Anticommutation bounds for the Kitaev–Ising model on an 8-site fragment of the triangular lattice

With Pauli matrices X, Y, Z on 8 sites, H is the sum of
ZᵢZⱼ − 4XᵢXⱼ on i–j = 2–5, 3–6, 7–8
ZᵢZⱼ − 4YᵢYⱼ on i–j = 1–2, 4–7
−3ZᵢZⱼ on i–j = 1–5, 2–3, 4–8, 6–7
Bound its lowest eigenvalue E₀.

Bounds, including those on the stars' eigenvalues, are rounded outwards (lower ones down, upper ones up). Percentages come from the printed bounds.

The 14 terms alone give E₀ ≥ −5×1 − 5×4 − 4×3 = −37. If strings P anticommute in pairs, (Σ cP)² = Σ c². Split H into such groups, and add up their minima:
  −4X₂X₅ − 4Y₁Y₂ − 3Z₂Z₃ ≥ −√41
  −4X₃X₆ − 3Z₆Z₇ ≥ −5
  −4X₇X₈ − 4Y₄Y₇ − 3Z₄Z₈ ≥ −√41
  the 6 terms left, one by one, ≥ −8
So E₀ ≥ −5×1 − 2×√41 − 5 − 3 ≥ −25.807.

Halving some terms between two groups does better:
  −4X₂X₅ − 4Y₁Y₂ − 3Z₁Z₅ ≥ −√41
  −4X₃X₆ − 3Z₂Z₃ ≥ −5
  −2X₇X₈ − 2Y₄Y₇ − 3Z₄Z₈ ≥ −√17
  −2X₇X₈ − 2Y₄Y₇ − 3Z₆Z₇ ≥ −√17
  the 5 terms left, one by one, ≥ −5
So E₀ ≥ −5×1 − √41 − 5 − 2×√17 ≥ −24.650.

Or split H into stars, each with half of each of one site's bonds. Their lowest eigenvalues are at least −3.001 for {1,3,4,5,6,8} and −3.965 for {2,7}, so E₀ ≥ −25.936.

From above, take a stabilizer state with Z₂Z₃ = Z₆Z₇ = +1 and Z₂Z₅ = Z₃Z₆ = Z₇Z₈ = Z₁Z₂ = Z₄Z₇ = −1. Then Z₁Z₅ = Z₂Z₅·Z₁Z₂ = +1 and Z₄Z₈ = Z₇Z₈·Z₄Z₇ = +1. The other 5 terms average 0, as each anticommutes with one of these (X₂X₅ with Z₁Z₂, X₃X₆ with Z₂Z₃, X₇X₈ with Z₄Z₇, Y₁Y₂ with Z₂Z₅, Y₄Y₇ with Z₇Z₈). So E₀ ≤ −4×3 − 5×1 = −17.

Diagonalization certifies −22.69552 ≤ E₀ ≤ −22.69551. Relative to that upper bound, the groups are 8.6% off, the stars 14% and the stabilizer state 25%. A moment bound minimizes ⟨H⟩ requiring only ⟨O†O⟩ ≥ 0, for O in the span of 1 and:
  the 24 single Paulis (24 moments after symmetry): no gain over −37
  the 14 terms, knowing only which anticommute (Lovász): E₀ ≥ −23.814, 4.9% off
  the terms, with their true products (46 moments): E₀ ≥ −23.749, 4.6% off
  + all strings on a site or bond (148 moments): E₀ ≥ −23.065, 1.6% off
  + products of touching terms (222 moments, 0.1 s): E₀ ≥ −22.69557, <0.001% off
  + products of any two terms (383 moments, 0.4 s): E₀ ≥ −22.69552, <0.001% off

Uncertified means of each type of term:
term | Lovász | last relaxation | a ground state
ZZ on 2–5, 3–6, 7–8 | −0.899 | −0.901 | −0.901
XX | 0.602 | 0.565 | 0.565
ZZ on 1–2, 4–7 | −0.848 | −0.852 | −0.852
YY | 0.529 | 0.491 | 0.491
ZZ on 1–5, 2–3, 4–8, … | 0.663 | 0.631 | 0.631